Three-index inequalities that P, Q and G leave violated

Example 1: Zn(PH₃)H⁺ (singlet), in the valence orbitals of 6-31G

Zn(PH₃)H⁺, bent to 120°. Its nuclei are fixed at these points, in Å:
Zn 0 0.059 −0.844
P 0 −0.022 1.385
H3 1.242 −0.047 2.073
H4 −0.621 1.028 2.112
H5 −0.621 −1.122 2.034
H6 0 −1.28 −1.683
We keep 20 electrons in 17 localized RHF/6-31G valence orbitals, freeze 28 core electrons and leave out everything beyond the span of the intrinsic atomic orbitals (built on a minimal ANO-RCC basis, with the valence p shell on Zn). Filled in Hartree–Fock: 1 = d(Zn), 2 = d′(Zn), 3 = d′′(Zn), 4 = dz²(Zn), 5 = d′′′(Zn), 6 = σ(Zn–P), 7 = σ(Zn–H6), 8 = σ(P–H3), 9 = σ(P–H4), 10 = σ(P–H5). Empty: 11 = sp(Zn), 12 = p(Zn), 13 = σ*(Zn–P), 14 = σ*(Zn–H6), 15 = σ*(P–H3), 16 = σ*(P–H4), 17 = σ*(P–H5).

H is the Hamiltonian in these orbitals, defined by its integrals rounded to doubles, and E₀ is its lowest singlet energy, in this finite basis and not the continuum. Energies are in millihartree, measured from the Hartree–Fock energy, rounded to −2120.19612 hartree. Hartree–Fock means the solution that our iterations reach, which need not be the lowest. Bounds are proved, rounding errors included, and other numbers are only computed. The bounds are rounded outwards, and the windows between them come from the printed numbers. A solve can stop short of its optimum, usually by under 0.1 millihartree, so two solves of the same program can differ slightly.

A lower bound L comes from a semidefinite program that writes H − L as a sum of squares, plus terms that vanish at this electron number and spin. The P, Q and G conditions supply the squares O†O in which O is a sum of terms a_p a_q (P), of terms a†_p a†_q (Q), or of terms a†_p a_q and a constant (G). The T2′ condition supplies (C + u)†(C + u) + (C + v)(C + v)†, whose three-body parts cancel. Here C is a sum of cubic terms a†_p a_q a_r, and u and v are sums of single annihilators. The T1 condition supplies C†C + CC† with C a sum of terms a_p a_q a_r. For a singlet, T1 and T2′ each split by the spin of C, into a doublet and a quartet part. The quartet part of T2′ has no u or v, so it is plain T2. The dual program minimizes the energy over one- and two-electron density matrices that give the vanishing terms a zero mean and no allowed square a negative one. No real state need have these relaxed density matrices. A square's mean is a quadratic form in its coefficients, so each condition says that this form's matrix has no negative eigenvalue. To write it, we normal-order the terms with respect to Hartree–Fock, and count distinct products of spin-orbital operators as orthonormal.

An upper bound comes from a trial state, for which we try two or more choices of orbitals and starting point, suggested by a rough solve with the whole T2′ doublet, and keep the most promising. Apart from the bound, we compute the state's second-order perturbation correction, from a random sample of its terms if there are too many to sum.

A selected-CI trial state of about 1 million determinants in localized orbitals gives E₀ ≤ −84.8, and second-order perturbation theory would lower its energy by less than 0.01. P, Q and G give E₀ ≥ −107.6, so the window between the bounds is 22.8 wide.

We show by hand that no state has the relaxed density matrices of P, Q and G. Any C that is cubic in creators and annihilators has {C†, C} = C†C + CC† ≥ 0, and this anticommutator is at most a two-electron operator. To find short C that violate it, we take the terms that weigh most in the lowest eigenvectors of the T1 and T2 matrices, up to 900 for each spin and symmetry, and run a beam search over sums of up to four of them. Here are a few, picked for both violation and variety, with their coefficients rounded to integers. Spin orbitals are written as an orbital's number and a spin, n is a†a, and means are in thousandths. Everything is real, so ⟨{B†, A}⟩ = ⟨{A†, B}⟩.

Inequality 1 is of type T1, on 6 = σ(Zn–P), 9 = σ(P–H4) and 16 = σ*(P–H4).
Let C = a9↑ a6↑ a16↓.
{C†, C} = 1 − n6↑ − n9↑ − n16↓ + n6↑ n9↑ + n6↑ n16↓ + n9↑ n16↓
operator | trial state | relaxed
n6↑ | 992.00 | 984.64
n9↑ | 984.82 | 981.45
n16↓ | 15.90 | 18.60
n6↑ n9↑ | 977.02 | 972.59
n6↑ n16↓ | 14.72 | 10.61
n9↑ n16↓ | 2.34 | 1.15
At the relaxed density matrices:
⟨{C†, C}⟩ = 1000 − 984.64 − 981.45 − 18.60 + 972.59 + 10.61 + 1.15 = −0.34
That is negative, where the trial state gives 1.36. Imposing T1 on this triple of orbitals, with every choice of spins, raises the lower bound by less than 0.01.

Inequality 2 is of type T1, on 6 = σ(Zn–P), 9 = σ(P–H4), 10 = σ(P–H5) and 16 = σ*(P–H4).
Let A = a16↑ a9↑ a6↑ and B = a16↑ a10↑ a9↑.
{A†, A} = 1 − n6↑ − n9↑ − n16↑ + n6↑ n9↑ + n6↑ n16↑ + n9↑ n16↑
{B†, B} = 1 − n9↑ − n10↑ − n16↑ + n9↑ n10↑ + n9↑ n16↑ + n10↑ n16↑
{A†, B} = a†6↑ a10↑ − n9↑ a†6↑ a10↑ − n16↑ a†6↑ a10↑
operator | trial state | relaxed
n6↑ | 992.00 | 984.64
n9↑ | 984.82 | 981.45
n16↑ | 15.90 | 18.60
n6↑ n9↑ | 977.02 | 972.59
n6↑ n16↑ | 14.70 | 10.59
n9↑ n16↑ | 2.18 | 1.20
a†6↑ a10↑ | 1.59 | 0.91
n9↑ a†6↑ a10↑ | 1.55 | 1.27
n16↑ a†6↑ a10↑ | −0.35 | −1.19
n10↑ | 984.75 | 981.68
n9↑ n10↑ | 969.84 | 968.22
n10↑ n16↑ | 15.16 | 12.74
At the relaxed density matrices:
⟨{A†, A}⟩ = 1000 − 984.64 − 981.45 − 18.60 + 972.59 + 10.59 + 1.20 = −0.31
⟨{B†, B}⟩ = 1000 − 981.45 − 981.68 − 18.60 + 968.22 + 1.20 + 12.74 = 0.43
⟨{A†, B}⟩ = 0.91 − 1.27 + 1.19 = 0.83
Take C = A − B. Then ⟨{C†, C}⟩ = −0.31 + 0.43 − 2·0.83 = −1.54.
That is negative, where the trial state gives 2.11. Imposing T1 on these triples of orbitals, with every choice of spins, raises the lower bound by 0.04.

Inequality 3 is of type T2, on 8 = σ(P–H3), 9 = σ(P–H4), 15 = σ*(P–H3) and 16 = σ*(P–H4).
Let A = a†16↑ a15↑ a8↑ and B = a†9↓ a8↓ a8↑.
{A†, A} = n16↑ + n8↑ n15↑ − n8↑ n16↑ − n15↑ n16↑
{B†, B} = n9↓ + n8↑ n8↓ − n8↑ n9↓ − n8↓ n9↓
{A†, B} = a†15↑ a†9↓ a8↓ a16↑
operator | trial state | relaxed
n16↑ | 15.90 | 18.60
n8↑ n15↑ | 2.03 | 1.05
n8↑ n16↑ | 15.18 | 12.83
n15↑ n16↑ | 0.26 | 6.26
a†15↑ a†9↓ a8↓ a16↑ | −3.43 | −5.03
n9↓ | 984.82 | 981.45
n8↑ n8↓ | 982.41 | 980.23
n8↑ n9↓ | 970.46 | 968.14
n8↓ n9↓ | 969.87 | 968.09
At the relaxed density matrices:
⟨{A†, A}⟩ = 18.60 + 1.05 − 12.83 − 6.26 = 0.56
⟨{B†, B}⟩ = 981.45 + 980.23 − 968.14 − 968.09 = 25.45
⟨{A†, B}⟩ = −5.03
Take C = 5A + B. Then ⟨{C†, C}⟩ = 25·0.56 + 25.45 − 10·5.03 = −10.85.
That is negative, where the trial state gives 54.85. Imposing T2′ on these triples of orbitals, with every choice of spins and any u and v, raises the lower bound by 0.02.

Inequality 4 is of type T1, on 8 = σ(P–H3), 10 = σ(P–H5), 15 = σ*(P–H3) and 17 = σ*(P–H5).
Let A = a10↑ a8↑ a15↓ and B = a10↑ a8↑ a17↓.
{A†, A} = 1 − n8↑ − n10↑ − n15↓ + n8↑ n10↑ + n8↑ n15↓ + n10↑ n15↓
{B†, B} = 1 − n8↑ − n10↑ − n17↓ + n8↑ n10↑ + n8↑ n17↓ + n10↑ n17↓
{A†, B} = −a†15↓ a17↓ + n8↑ a†15↓ a17↓ + n10↑ a†15↓ a17↓
operator | trial state | relaxed
n8↑ | 984.78 | 981.59
n10↑ | 984.75 | 981.68
n15↓ | 15.71 | 18.33
n8↑ n10↑ | 969.81 | 968.47
n8↑ n15↓ | 2.17 | 1.03
n10↑ n15↓ | 15.04 | 12.44
a†15↓ a17↓ | −1.15 | −1.34
n8↑ a†15↓ a17↓ | −0.73 | −1.37
n10↑ a†15↓ a17↓ | −0.73 | −1.35
n17↓ | 15.58 | 18.19
n8↑ n17↓ | 14.91 | 12.40
n10↑ n17↓ | 2.09 | 0.96
At the relaxed density matrices:
⟨{A†, A}⟩ = 1000 − 981.59 − 981.68 − 18.33 + 968.47 + 1.03 + 12.44 = 0.34
⟨{B†, B}⟩ = 1000 − 981.59 − 981.68 − 18.19 + 968.47 + 12.40 + 0.96 = 0.37
⟨{A†, B}⟩ = 1.34 − 1.37 − 1.35 = −1.38
Take C = A + B. Then ⟨{C†, C}⟩ = 0.34 + 0.37 − 2·1.38 = −2.05.
That is negative, where the trial state gives 2.86. Imposing T1 on these triples of orbitals, with every choice of spins, raises the lower bound by 0.03.

Inequality 5 is of type T2, on 6 = σ(Zn–P), 8 = σ(P–H3), 10 = σ(P–H5), 15 = σ*(P–H3), 16 = σ*(P–H4) and 17 = σ*(P–H5).
Let A = a†17↓ a15↑ a8↑, B = a†16↓ a16↑ a10↑ and D = a†6↓ a16↑ a15↑.
{A†, A} = n17↓ + n8↑ n15↑ − n8↑ n17↓ − n15↑ n17↓
{B†, B} = n16↓ + n10↑ n16↑ − n10↑ n16↓ − n16↑ n16↓
{D†, D} = n6↓ + n15↑ n16↑ − n6↓ n15↑ − n6↓ n16↑
{A†, B} = 0
{A†, D} = a†8↑ a†6↓ a17↓ a16↑
{B†, D} = −a†10↑ a†6↓ a16↓ a15↑
operator | trial state | relaxed
n17↓ | 15.58 | 18.19
n8↑ n15↑ | 2.03 | 1.05
n8↑ n17↓ | 14.91 | 12.40
n15↑ n17↓ | 0.76 | 6.53
a†8↑ a†6↓ a17↓ a16↑ | 5.52 | 28.20
n16↓ | 15.90 | 18.60
n10↑ n16↑ | 15.16 | 12.74
n10↑ n16↓ | 15.24 | 12.72
n16↑ n16↓ | 13.86 | 17.55
a†10↑ a†6↓ a16↓ a15↑ | 5.60 | 28.55
n6↓ | 992.00 | 984.64
n15↑ n16↑ | 0.26 | 6.26
n6↓ n15↑ | 14.62 | 10.34
n6↓ n16↑ | 14.72 | 10.61
At the relaxed density matrices:
⟨{A†, A}⟩ = 18.19 + 1.05 − 12.40 − 6.53 = 0.31
⟨{B†, B}⟩ = 18.60 + 12.74 − 12.72 − 17.55 = 1.07
⟨{D†, D}⟩ = 984.64 + 6.26 − 10.34 − 10.61 = 969.95
⟨{A†, D}⟩ = 28.20
⟨{B†, D}⟩ = −28.55
Take C = 20A − 13B − D. Then ⟨{C†, C}⟩ = 400·0.31 + 169·1.07 + 969.95 − 40·28.20 − 26·28.55 = −595.52.
That is negative, where the trial state gives 1703.76. Imposing T2′ on these triples of orbitals, with every choice of spins and any u and v, raises the lower bound by 0.07.

Inequality 6 is of type T1, on 6 = σ(Zn–P), 10 = σ(P–H5), 15 = σ*(P–H3), 16 = σ*(P–H4) and 17 = σ*(P–H5).
Let A = a17↑ a10↑ a6↓, B = a17↑ a6↑ a10↓, D = a17↑ a15↑ a16↓ and F = a17↑ a16↑ a15↓.
{A†, A} = 1 − n10↑ − n17↑ − n6↓ + n10↑ n17↑ + n6↓ n10↑ + n6↓ n17↑
{B†, B} = 1 − n6↑ − n17↑ − n10↓ + n6↑ n17↑ + n6↑ n10↓ + n10↓ n17↑
{D†, D} = 1 − n15↑ − n17↑ − n16↓ + n15↑ n17↑ + n15↑ n16↓ + n16↓ n17↑
{F†, F} = 1 − n16↑ − n17↑ − n15↓ + n16↑ n17↑ + n15↓ n16↑ + n15↓ n17↑
{A†, B} = a†10↑ a†6↓ a10↓ a6↑
{A†, D} = a†10↑ a†6↓ a16↓ a15↑
{A†, F} = a†10↑ a†6↓ a15↓ a16↑
{B†, D} = a†6↑ a†10↓ a16↓ a15↑
{B†, F} = a†6↑ a†10↓ a15↓ a16↑
{D†, F} = a†15↑ a†16↓ a15↓ a16↑
operator | trial state | relaxed
n10↑ | 984.75 | 981.68
n17↑ | 15.58 | 18.19
n6↓ | 992.00 | 984.64
n10↑ n17↑ | 1.96 | 0.98
n6↓ n10↑ | 977.52 | 973.27
n6↓ n17↑ | 14.56 | 10.19
a†10↑ a†6↓ a10↓ a6↑ | 0.56 | 0.12
a†10↑ a†6↓ a16↓ a15↑ | 5.60 | 28.55
a†10↑ a†6↓ a15↓ a16↑ | 5.61 | 28.32
n6↑ | 992.00 | 984.64
n10↓ | 984.75 | 981.68
n6↑ n17↑ | 14.45 | 10.23
n6↑ n10↓ | 977.52 | 973.27
n10↓ n17↑ | 2.09 | 0.96
a†6↑ a†10↓ a16↓ a15↑ | 5.61 | 28.32
a†6↑ a†10↓ a15↓ a16↑ | 5.60 | 28.55
n15↑ | 15.71 | 18.33
n16↓ | 15.90 | 18.60
n15↑ n17↑ | 0.25 | 6.22
n15↑ n16↓ | 0.77 | 6.47
n16↓ n17↑ | 0.76 | 6.49
a†15↑ a†16↓ a15↓ a16↑ | 0.52 | 0.22
n16↑ | 15.90 | 18.60
n15↓ | 15.71 | 18.33
n16↑ n17↑ | 0.25 | 6.23
n15↓ n16↑ | 0.77 | 6.47
n15↓ n17↑ | 0.76 | 6.53
At the relaxed density matrices:
⟨{A†, A}⟩ = 1000 − 981.68 − 18.19 − 984.64 + 0.98 + 973.27 + 10.19 = −0.07
⟨{B†, B}⟩ = 1000 − 984.64 − 18.19 − 981.68 + 10.23 + 973.27 + 0.96 = −0.05
⟨{D†, D}⟩ = 1000 − 18.33 − 18.19 − 18.60 + 6.22 + 6.47 + 6.49 = 964.06
⟨{F†, F}⟩ = 1000 − 18.60 − 18.19 − 18.33 + 6.23 + 6.47 + 6.53 = 964.11
⟨{A†, B}⟩ = 0.12
⟨{A†, D}⟩ = 28.55
⟨{A†, F}⟩ = 28.32
⟨{B†, D}⟩ = 28.32
⟨{B†, F}⟩ = 28.55
⟨{D†, F}⟩ = 0.22
Take C = 15A + 15B − D − F. Then ⟨{C†, C}⟩ = −225·0.07 − 225·0.05 + 964.06 + 964.11 + 450·0.12 − 30·28.55 − 30·28.32 − 30·28.32 − 30·28.55 + 2·0.22 = −1456.59.
That is negative, where the trial state gives 2263.62. Imposing T1 on these triples of orbitals, with every choice of spins, raises the lower bound by 0.16.

Now we try longer operators. For each condition below we find the lowest eigenvector of its whole matrix at the relaxed density matrices of P, Q and G. We rank its cubic terms by their squared coefficient times their diagonal element's height above that eigenvalue. We take the highest, with every choice of spins on the same orbitals, and impose the condition on those alone, with any u and v for T2′. The eigenvalues are those of that smaller matrix, in thousandths. A negative eigenvalue is a violation, and any above −0.05 is shown as 0.

T1 doublet:
cubic terms | lowest eigenvalue | fifth | E₀ ≥ | gain
10 | −4.7 | 0 | −107.2 | 0.4
39 | −7.2 | −0.8 | −106.1 | 1.5
135 | −9.4 | −4.8 | −103.5 | 4.1
394 | −10.1 | −8.4 | −98.5 | 9.1
1632 (all) | −10.3 | −9.4 | −93.6 | 14.0

T1 quartet:
cubic terms | lowest eigenvalue | fifth | E₀ ≥ | gain
10 | −1.8 | 0 | −107.4 | 0.2
30 | −3.0 | −0.9 | −106.5 | 1.1
100 | −3.3 | −1.7 | −105.7 | 1.9
300 | −3.4 | −2.6 | −105.1 | 2.5
680 (all) | −3.4 | −2.9 | −103.8 | 3.8

T2 quartet:
cubic terms | lowest eigenvalue | fifth | E₀ ≥ | gain
10 | −0.5 | 0 | −107.6 | 0.0
30 | −4.8 | −0.3 | −106.8 | 0.8
100 | −6.7 | −4.1 | −104.5 | 3.1
300 | −8.4 | −6.9 | −100.4 | 7.2
1000 | −8.9 | −8.0 | −96.3 | 11.3
2312 (all) | −8.9 | −8.4 | −94.6 | 13.0

T2′ doublet:
cubic terms | lowest eigenvalue | fifth | E₀ ≥ | gain
19 | −3.9 | 0 | −107.4 | 0.2
51 | −11.3 | −1.2 | −106.0 | 1.6
167 | −18.2 | −6.8 | −101.5 | 6.1
448 | −22.0 | −10.9 | −94.5 | 13.1
1367 | −23.9 | −16.1 | −88.0 | 19.6
4913 (all) | −24.1 | −18.8 | −85.4 | 22.2

Example 2: the cation CH₅NP⁺ (SMILES N=C[PH3+]) with its H4–N–C–P dihedral at 100°, in the valence orbitals of 6-31G

The definitions and methods carry over from above, with every symbol now referring to this example.

The cation CH₅NP⁺ (SMILES N=C[PH3+]), turned about its N–C bond so that the dihedral H4–N–C–P is 100° (from 180°). Its nuclei are fixed at these points, in Å:
N −0.516 0.472 −1.491
C −0.491 −0.451 −0.653
P 0.37 0.002 0.897
H4 0.151 0.465 −2.259
H5 −0.907 −1.463 −0.729
H6 1.439 −0.826 1.134
H7 −0.467 −0.107 1.982
H8 0.8 1.296 0.768
We keep 18 electrons in 17 localized RHF/6-31G valence orbitals, freeze 14 core electrons and leave out everything beyond the span of the intrinsic atomic orbitals (built on a minimal ANO-RCC basis). Filled in Hartree–Fock: 1 = sp(N), 2 = σ(N–C), 3 = π(N–C), 4 = σ(N–H4), 5 = σ(C–P), 6 = σ(C–H5), 7 = σ(P–H6), 8 = σ(P–H7), 9 = σ(P–H8). Empty: 10 = σ*(N–C), 11 = π*(N–C), 12 = σ*(N–H4), 13 = σ*(C–P), 14 = σ*(C–H5), 15 = σ*(P–H6), 16 = σ*(P–H7), 17 = σ*(P–H8).

Energies are in millihartree, measured from the Hartree–Fock energy, rounded to −435.45558 hartree.

A selected-CI trial state of about 1 million determinants in localized orbitals gives E₀ ≤ −203.3, and second-order perturbation theory would lower its energy by 0.16. P, Q and G give E₀ ≥ −276.6, so the window between the bounds is 73.3 wide.

Inequality 1 is of type T1, on 6 = σ(C–H5), 11 = π*(N–C) and 14 = σ*(C–H5).
Let C = a14↑ a11↑ a6↑.
{C†, C} = 1 − n6↑ − n11↑ − n14↑ + n6↑ n11↑ + n6↑ n14↑ + n11↑ n14↑
operator | trial state | relaxed
n6↑ | 988.4 | 981.8
n11↑ | 53.4 | 82.4
n14↑ | 12.1 | 17.6
n6↑ n11↑ | 51.7 | 70.9
n6↑ n14↑ | 2.8 | 1.2
n11↑ n14↑ | 0.9 | 7.6
At the relaxed density matrices:
⟨{C†, C}⟩ = 1000 − 981.8 − 82.4 − 17.6 + 70.9 + 1.2 + 7.6 = −2.1
That is negative, where the trial state gives 1.5. Imposing T1 on this triple of orbitals, with every choice of spins, raises the lower bound by 0.07.

Inequality 2 is of type T2, on 7 = σ(P–H6) and 11 = π*(N–C).
Let C = a†7↓ a11↑ a7↑.
{C†, C} = n7↓ + n7↑ n11↑ − n7↑ n7↓ − n7↓ n11↑
operator | trial state | relaxed
n7↓ | 987.27 | 981.76
n7↑ n11↑ | 52.48 | 74.17
n7↑ n7↓ | 984.90 | 980.61
n7↓ n11↑ | 52.67 | 76.63
At the relaxed density matrices:
⟨{C†, C}⟩ = 981.76 + 74.17 − 980.61 − 76.63 = −1.31
That is negative, where the trial state gives 2.18. Imposing T2′ on this triple of orbitals, with every choice of spins and any u and v, raises the lower bound by 0.02.

Inequality 3 is of type T1, on 6 = σ(C–H5), 11 = π*(N–C) and 14 = σ*(C–H5).
Let C = a14↑ a11↑ a6↓.
{C†, C} = 1 − n11↑ − n14↑ − n6↓ + n11↑ n14↑ + n6↓ n11↑ + n6↓ n14↑
operator | trial state | relaxed
n11↑ | 53.40 | 82.43
n14↑ | 12.11 | 17.62
n6↓ | 988.45 | 981.81
n11↑ n14↑ | 0.88 | 7.62
n6↓ n11↑ | 51.87 | 71.29
n6↓ n14↑ | 3.61 | 1.77
At the relaxed density matrices:
⟨{C†, C}⟩ = 1000 − 82.43 − 17.62 − 981.81 + 7.62 + 71.29 + 1.77 = −1.18
That is negative, where the trial state gives 2.40. Imposing T1 on this triple of orbitals, with every choice of spins, raises the lower bound by 0.07.

Inequality 4 is of type T2, on 8 = σ(P–H7), 9 = σ(P–H8), 11 = π*(N–C) and 17 = σ*(P–H8).
Let A = a†11↓ a17↑ a9↑ and B = a†11↓ a17↑ a8↑.
{A†, A} = n11↓ + n9↑ n17↑ − n9↑ n11↓ − n11↓ n17↑
{B†, B} = n11↓ + n8↑ n17↑ − n8↑ n11↓ − n11↓ n17↑
{A†, B} = n17↑ a†9↑ a8↑ − n11↓ a†9↑ a8↑
operator | trial state | relaxed
n11↓ | 53.4 | 82.4
n9↑ n17↑ | 1.8 | 1.7
n9↑ n11↓ | 52.7 | 78.7
n11↓ n17↑ | 0.7 | 7.4
n17↑ a†9↑ a8↑ | 1.2 | 1.3
n11↓ a†9↑ a8↑ | 0.1 | −0.7
n8↑ n17↑ | 12.1 | 10.6
n8↑ n11↓ | 52.7 | 77.4
At the relaxed density matrices:
⟨{A†, A}⟩ = 82.4 + 1.7 − 78.7 − 7.4 = −2.0
⟨{B†, B}⟩ = 82.4 + 10.6 − 77.4 − 7.4 = 8.2
⟨{A†, B}⟩ = 1.3 + 0.7 = 2.0
Take C = 3A − B. Then ⟨{C†, C}⟩ = −9·2.0 + 8.2 − 6·2.0 = −21.8.
That is negative, where the trial state gives 21.7. Imposing T2′ on these triples of orbitals, with every choice of spins and any u and v, raises the lower bound by 0.03.

Inequality 5 is of type T2, on 7 = σ(P–H6), 8 = σ(P–H7), 9 = σ(P–H8), 13 = σ*(C–P) and 17 = σ*(P–H8).
Let A = a†13↑ a17↑ a9↑, B = a†13↑ a17↑ a7↑ and D = a†13↑ a17↑ a8↑.
{A†, A} = n13↑ − n9↑ n13↑ + n9↑ n17↑ − n13↑ n17↑
{B†, B} = n13↑ − n7↑ n13↑ + n7↑ n17↑ − n13↑ n17↑
{D†, D} = n13↑ − n8↑ n13↑ + n8↑ n17↑ − n13↑ n17↑
{A†, B} = −n13↑ a†9↑ a7↑ + n17↑ a†9↑ a7↑
{A†, D} = −n13↑ a†9↑ a8↑ + n17↑ a†9↑ a8↑
{B†, D} = −n13↑ a†7↑ a8↑ + n17↑ a†7↑ a8↑
operator | trial state | relaxed
n13↑ | 18.10 | 26.58
n9↑ n13↑ | 17.34 | 17.86
n9↑ n17↑ | 1.79 | 1.68
n13↑ n17↑ | 0.32 | 9.97
n13↑ a†9↑ a7↑ | −0.17 | −1.77
n17↑ a†9↑ a7↑ | 1.27 | 1.39
n13↑ a†9↑ a8↑ | −0.17 | −1.61
n17↑ a†9↑ a8↑ | 1.23 | 1.34
n7↑ n13↑ | 17.33 | 17.66
n7↑ n17↑ | 12.14 | 10.37
n13↑ a†7↑ a8↑ | −0.11 | −1.28
n17↑ a†7↑ a8↑ | −0.21 | −1.82
n8↑ n13↑ | 17.37 | 17.69
n8↑ n17↑ | 12.14 | 10.65
At the relaxed density matrices:
⟨{A†, A}⟩ = 26.58 − 17.86 + 1.68 − 9.97 = 0.43
⟨{B†, B}⟩ = 26.58 − 17.66 + 10.37 − 9.97 = 9.32
⟨{D†, D}⟩ = 26.58 − 17.69 + 10.65 − 9.97 = 9.57
⟨{A†, B}⟩ = 1.77 + 1.39 = 3.16
⟨{A†, D}⟩ = 1.61 + 1.34 = 2.95
⟨{B†, D}⟩ = 1.28 − 1.82 = −0.54
Take C = 3A − B − D. Then ⟨{C†, C}⟩ = 9·0.43 + 9.32 + 9.57 − 6·3.16 − 6·2.95 − 2·0.54 = −14.98.
That is negative, where the trial state gives 27.97. Imposing T2′ on these triples of orbitals, with every choice of spins and any u and v, raises the lower bound by 0.08.

Inequality 6 is of type T2, on 5 = σ(C–P), 7 = σ(P–H6), 9 = σ(P–H8), 16 = σ*(P–H7) and 17 = σ*(P–H8).
Let A = a†16↑ a17↑ a9↑, B = a†16↑ a17↑ a7↑ and D = a†16↑ a17↑ a5↑.
{A†, A} = n16↑ − n9↑ n16↑ + n9↑ n17↑ − n16↑ n17↑
{B†, B} = n16↑ − n7↑ n16↑ + n7↑ n17↑ − n16↑ n17↑
{D†, D} = n16↑ − n5↑ n16↑ + n5↑ n17↑ − n16↑ n17↑
{A†, B} = −n16↑ a†9↑ a7↑ + n17↑ a†9↑ a7↑
{A†, D} = −n16↑ a†9↑ a5↑ + n17↑ a†9↑ a5↑
{B†, D} = −n16↑ a†7↑ a5↑ + n17↑ a†7↑ a5↑
operator | trial state | relaxed
n16↑ | 14.07 | 21.31
n9↑ n16↑ | 13.34 | 13.36
n9↑ n17↑ | 1.79 | 1.68
n16↑ n17↑ | 0.22 | 8.59
n16↑ a†9↑ a7↑ | −0.24 | −1.90
n17↑ a†9↑ a7↑ | 1.27 | 1.39
n16↑ a†9↑ a5↑ | −0.25 | −1.31
n17↑ a†9↑ a5↑ | 1.34 | 1.76
n7↑ n16↑ | 13.35 | 13.15
n7↑ n17↑ | 12.14 | 10.37
n16↑ a†7↑ a5↑ | −0.26 | −1.29
n17↑ a†7↑ a5↑ | −0.24 | −1.30
n5↑ n16↑ | 13.18 | 12.78
n5↑ n17↑ | 12.08 | 10.19
At the relaxed density matrices:
⟨{A†, A}⟩ = 21.31 − 13.36 + 1.68 − 8.59 = 1.04
⟨{B†, B}⟩ = 21.31 − 13.15 + 10.37 − 8.59 = 9.94
⟨{D†, D}⟩ = 21.31 − 12.78 + 10.19 − 8.59 = 10.13
⟨{A†, B}⟩ = 1.90 + 1.39 = 3.29
⟨{A†, D}⟩ = 1.31 + 1.76 = 3.07
⟨{B†, D}⟩ = 1.29 − 1.30 = −0.01
Take C = 3A − B − D. Then ⟨{C†, C}⟩ = 9·1.04 + 9.94 + 10.13 − 6·3.29 − 6·3.07 − 2·0.01 = −8.75.
That is negative, where the trial state gives 27.53. Imposing T2′ on these triples of orbitals, with every choice of spins and any u and v, raises the lower bound by 0.04.

Inequality 7 is of type T1, on 3 = π(N–C), 6 = σ(C–H5), 10 = σ*(N–C), 11 = π*(N–C) and 14 = σ*(C–H5).
Let A = a11↑ a6↑ a14↓, B = a14↑ a6↑ a11↓, D = a14↑ a11↑ a6↓ and F = a10↑ a3↑ a14↓.
{A†, A} = 1 − n6↑ − n11↑ − n14↓ + n6↑ n11↑ + n6↑ n14↓ + n11↑ n14↓
{B†, B} = 1 − n6↑ − n14↑ − n11↓ + n6↑ n14↑ + n6↑ n11↓ + n11↓ n14↑
{D†, D} = 1 − n11↑ − n14↑ − n6↓ + n11↑ n14↑ + n6↓ n11↑ + n6↓ n14↑
{F†, F} = 1 − n3↑ − n10↑ − n14↓ + n3↑ n10↑ + n3↑ n14↓ + n10↑ n14↓
{A†, B} = a†11↑ a†14↓ a11↓ a14↑
{A†, D} = −a†6↑ a†14↓ a6↓ a14↑
{A†, F} = a†6↑ a†11↑ a10↑ a3↑
{B†, D} = a†6↑ a†11↓ a6↓ a11↑
{B†, F} = 0
{D†, F} = 0
operator | trial state | relaxed
n6↑ | 988.45 | 981.81
n11↑ | 53.40 | 82.43
n14↓ | 12.11 | 17.62
n6↑ n11↑ | 51.69 | 70.89
n6↑ n14↓ | 3.61 | 1.77
n11↑ n14↓ | 1.92 | 10.32
a†11↑ a†14↓ a11↓ a14↑ | 1.05 | 2.69
a†6↑ a†14↓ a6↓ a14↑ | 0.83 | 0.53
a†6↑ a†11↑ a10↑ a3↑ | 1.67 | 3.12
n14↑ | 12.11 | 17.62
n11↓ | 53.40 | 82.43
n6↑ n14↑ | 2.78 | 1.24
n6↑ n11↓ | 51.87 | 71.29
n11↓ n14↑ | 1.92 | 10.32
a†6↑ a†11↓ a6↓ a11↑ | 0.18 | 0.41
n6↓ | 988.45 | 981.81
n11↑ n14↑ | 0.88 | 7.62
n6↓ n11↑ | 51.87 | 71.29
n6↓ n14↑ | 3.61 | 1.77
n3↑ | 950.82 | 942.02
n10↑ | 10.69 | 14.47
n3↑ n10↑ | 8.26 | 8.86
n3↑ n14↓ | 10.68 | 11.54
n10↑ n14↓ | 0.62 | 5.95
At the relaxed density matrices:
⟨{A†, A}⟩ = 1000 − 981.81 − 82.43 − 17.62 + 70.89 + 1.77 + 10.32 = 1.12
⟨{B†, B}⟩ = 1000 − 981.81 − 17.62 − 82.43 + 1.24 + 71.29 + 10.32 = 0.99
⟨{D†, D}⟩ = 1000 − 82.43 − 17.62 − 981.81 + 7.62 + 71.29 + 1.77 = −1.18
⟨{F†, F}⟩ = 1000 − 942.02 − 14.47 − 17.62 + 8.86 + 11.54 + 5.95 = 52.24
⟨{A†, B}⟩ = 2.69
⟨{A†, D}⟩ = −0.53
⟨{A†, F}⟩ = 3.12
⟨{B†, D}⟩ = 0.41
Take C = 10A − 10B + 9D − F. Then ⟨{C†, C}⟩ = 100·1.12 + 100·0.99 − 81·1.18 + 52.24 − 200·2.69 − 180·0.53 − 20·3.12 − 180·0.41 = −601.94.
That is negative, where the trial state gives 402.14. Imposing T1 on these triples of orbitals, with every choice of spins, raises the lower bound by 0.09.

Now we try longer operators.

T1 doublet:
cubic terms | lowest eigenvalue | fifth | E₀ ≥ | gain
16 | −1.8 | 0 | −276.5 | 0.1
45 | −6.4 | −2.0 | −275.7 | 0.9
136 | −11.0 | −7.3 | −272.6 | 4.0
420 | −13.4 | −10.8 | −265.3 | 11.3
1632 (all) | −14.8 | −14.1 | −238.0 | 38.6

T1 quartet:
cubic terms | lowest eigenvalue | fifth | E₀ ≥ | gain
10 | −4.3 | 0 | −276.4 | 0.2
30 | −5.4 | 0 | −276.2 | 0.4
100 | −7.0 | −2.6 | −275.2 | 1.4
300 | −8.0 | −4.9 | −271.7 | 4.9
680 (all) | −8.2 | −6.7 | −263.6 | 13.0

T2 quartet:
cubic terms | lowest eigenvalue | fifth | E₀ ≥ | gain
10 | −1.8 | 0 | −276.5 | 0.1
30 | −4.3 | 0 | −276.3 | 0.3
100 | −9.1 | −2.4 | −274.9 | 1.7
300 | −11.5 | −6.4 | −271.2 | 5.4
1000 | −12.9 | −9.3 | −257.4 | 19.2
2312 (all) | −13.2 | −12.1 | −239.8 | 36.8

T2′ doublet:
cubic terms | lowest eigenvalue | fifth | E₀ ≥ | gain
18 | −6.3 | 0 | −276.3 | 0.3
51 | −16.6 | 0 | −274.7 | 1.9
155 | −29.5 | −3.8 | −267.9 | 8.7
451 | −38.2 | −13.4 | −252.2 | 24.4
1462 | −43.4 | −23.7 | −231.6 | 45.0
4913 (all) | −45.7 | −35.0 | −205.5 | 71.1